Consistent marginals for the cluster–Ising chain

Each site n ∈ ℤ has a spin ½, with Pauli matrices Xₙ, Yₙ, Zₙ, and

H = Σₙ [−XₙZₙ₊₁Xₙ₊₂ + 0.25 YₙYₙ₊₁].

Bound the ground-state energy per site, e, by requiring a cluster's density matrix to look translation invariant.

Gaps and percentages come from the printed, rounded numbers.

On sites 1…5, sharing each term equally among its copies gives

K = −(1/3) (X₁Z₂X₃ + X₂Z₃X₄ + X₃Z₄X₅) + (1/16) (Y₁Y₂ + Y₂Y₃ + Y₃Y₄ + Y₄Y₅),

whose translates add up to H. The sectors of K begin at −1.034284 for even parity of the number of steps down from all spins up and −1.034284 for odd. The lowest is a root of 144λ⁴ − 169λ² + 16. So e ≥ −1.03429 (bounds are verified and rounded outwards). Averaged over translations, the true state has the same reduced density matrix (marginal) on sites 1…4 and on 2…5, and minimizing ⟨K⟩ under that condition raises the bound to −1.03078. To see what matters, each row below requires one more operator to have the same mean on all its copies in the cluster. Each was picked for its gain and simplicity, from up to 13 tried at that step.

operator | copies' means in the previous optimal density matrix | e ≥ | part of the full gain so far
XₙZₙ₊₁Xₙ₊₂ | 0.983, 0.936, 0.983 | −1.03078 | 100%

The multipliers of these conditions add terms that cancel between translates. Rounded, they give the certificate

K′ = −0.5 X₁Z₂X₃ − 0.5 X₃Z₄X₅ + 0.125 Y₂Y₃ + 0.125 Y₃Y₄.

The sectors of K′ begin at −√17/4 ≈ −1.03078 for even parity and −√17/4 ≈ −1.03078 for odd. So e ≥ −1.03078.

On sites 1…7, equal shares give −1.0298, and equal marginals on 1…6 and on 2…7 give −1.0176.

operator | copies' means in the previous optimal density matrix | e ≥ | part of the full gain so far
XₙZₙ₊₁Xₙ₊₂ | 0.994, 0.973, 0.923, 0.973, 0.994 | −1.0218 | 66%
YₙYₙ₊₁ | −0.171, −0.214, −0.154, −0.154, −0.214, −0.171 | −1.0176 | 100%

Rounded, the multipliers of these conditions give

K″ = −0.06 X₁Z₂X₃ − 0.44 X₂Z₃X₄ − 0.44 X₄Z₅X₆ − 0.06 X₅Z₆X₇ + 0.06 Y₁Y₂ + 0.06 Y₃Y₄ + 0.07 Y₄Y₅ + 0.06 Y₆Y₇.

The sectors of K″ begin at −1.0177 for even parity and −1.0177 for odd. So e ≥ −1.0177. The last row's −1.0176 uses the multipliers before rounding, in a separate certificate.

Matrix-product states of bond dimension χ give e ≤ −0.99999 (χ = 2) and −1.0156 (χ = 4 to 32). The best product state found has −0.5000, so the correlation energy is about 0.5156. The table's three lower bounds impose no condition, equal means for the terms of H, and equal marginals. The gap from the third to −1.0156 is given relative to the correlation energy.

cluster | states | no condition | terms of H | marginals | gap | time
1, 2, 3 | 8 | −1.25 | −1.25 | −1.25 | 45% | 0.02 s
1…4 | 16 | −1.098 | −1.03078 | −1.03078 | 2.9% | 0.3 s
1…5 | 32 | −1.03429 | −1.03078 | −1.03078 | 2.9% | 0.03 s
1…6 | 64 | −1.042 | −1.03078 | −1.03078 | 2.9% | 0.06 s
1…7 | 128 | −1.0298 | −1.0176 | −1.0176 | 0.39% | 0.5 s

Hence −1.0176 ≤ e ≤ −1.0156. The lower bound comes from the marginals on sites 1…7, by a separate certificate that is not printed. On sites 1…7, operators outside H add nothing to the digits of −1.0176.

uncertified mean | optimum on 5 spins | on 7 | trial state
XₙZₙ₊₁Xₙ₊₂ | 0.970 | 0.980 | 0.984
YₙYₙ₊₁ | −0.243 | −0.148 | −0.126

The optimum has entropy 1.00 bits on sites 1…5 but 1.96 on 1…4, a drop that no translation-invariant state can have. On 1…7 the drop is 0.063 bits.

With coefficient g on O = YₙYₙ₊₁, equal marginals within sites 1…6 and freshly optimized trial states with χ ≤ 16 give:

g | e ≥ | e ≤ | product state | gap | ⟨O⟩ at the optimum | in the trial state
0.125 | −1.0078 | −1.0039 | −0.5000 | 0.77% | −0.124 | −0.063
0.25 | −1.03078 | −1.0156 | −0.5000 | 2.9% | −0.243 | −0.126
0.375 | −1.069 | −1.035 | −0.500 | 6.4% | −0.351 | −0.191
0.5 | −1.119 | −1.063 | −0.500 | 9.9% | −0.447 | −0.259
0.75 | −1.251 | −1.146 | −0.750 | 27% | −0.600 | −0.409